A semiclassical series with a proved remainder for a deep well in hyperbolic space

A particle in two-dimensional hyperbolic space of curvature −1 has H = −∇² + V with V = g²F² and F = cosh²r tanh r (ħ²/2m = 1), where r is the distance from a fixed point. E₀ is its lowest energy. Enclose E₀ for every g > 0.

Bounds are rounded outwards (lower ones down, upper ones up). Percentage gaps come from the rounded numbers as printed.

The ground state has no node, so work among radial states. Here ∇²ψ = ψ″ + ψ′ coth r, with weight sinh r. Put y = sech²r ∈ (0, 1], so that y′ = −2y tanh r, tanh²r = 1 − y.

If exp(−∫W) decays, E₀ lies between the extremes of the local energy U = V + div W − W², where div W = W′ + W coth r. With W = gF + W₁, U = g(div F − 2FW₁) + A, where A = div W₁ − W₁². F grows while the corrections stay bounded, so the decay is assured.

Here div F = 3/y − 1, which is 2 where F = 0. W₁ = (3/2) tanh r makes the bracket equal to that everywhere, and A = 3(5y − 1)/4. Now
  A + 3/4 = 15y/4 ≥ 0
  3 − A = 15/4 − 15y/4 = (15/4)(1 − y) ≥ 0
so 2g − 3/4 ≤ E₀ ≤ 2g + 3.

Next add W₂/g, with W₂ = (A − 3)/(2F) = −(15y/8) tanh r. Then U = 2g + 3 + B/g − W₂²/g², where B = div W₂ − 2W₁W₂ = −15y(3y − 2)/4. Now
  B + 15/4 = 15/4 + 15y/2 − 45y²/4 = (1 − y)(15/4 + 45y/4) ≥ 0
  5/4 − B = 5/4 − 15y/2 + 45y²/4 = (45/4)(y − 1/3)² ≥ 0
  25/48 − W₂² = 25/48 − 225y²/64 + 225y³/64 = (y − 2/3)²(75/64 + 225y/64) ≥ 0
so 2g + 3 − 15/(4g) − 25/(48g²) ≤ E₀ ≤ 2g + 3 + 5/(4g).

The earlier formula gives the better upper bound at g = 4, 16 and 64. At three couplings, the best bounds on E₀ and their gap as a share of the energy itself are
g | lower | upper | numerical (uncertified) | gap
4 | 10.02 | 11.00 | 10.48 | 9.4%
16 | 34.763 | 35.000 | 34.809 | 0.68%
64 | 130.941 | 131.000 | 130.945 | 0.045%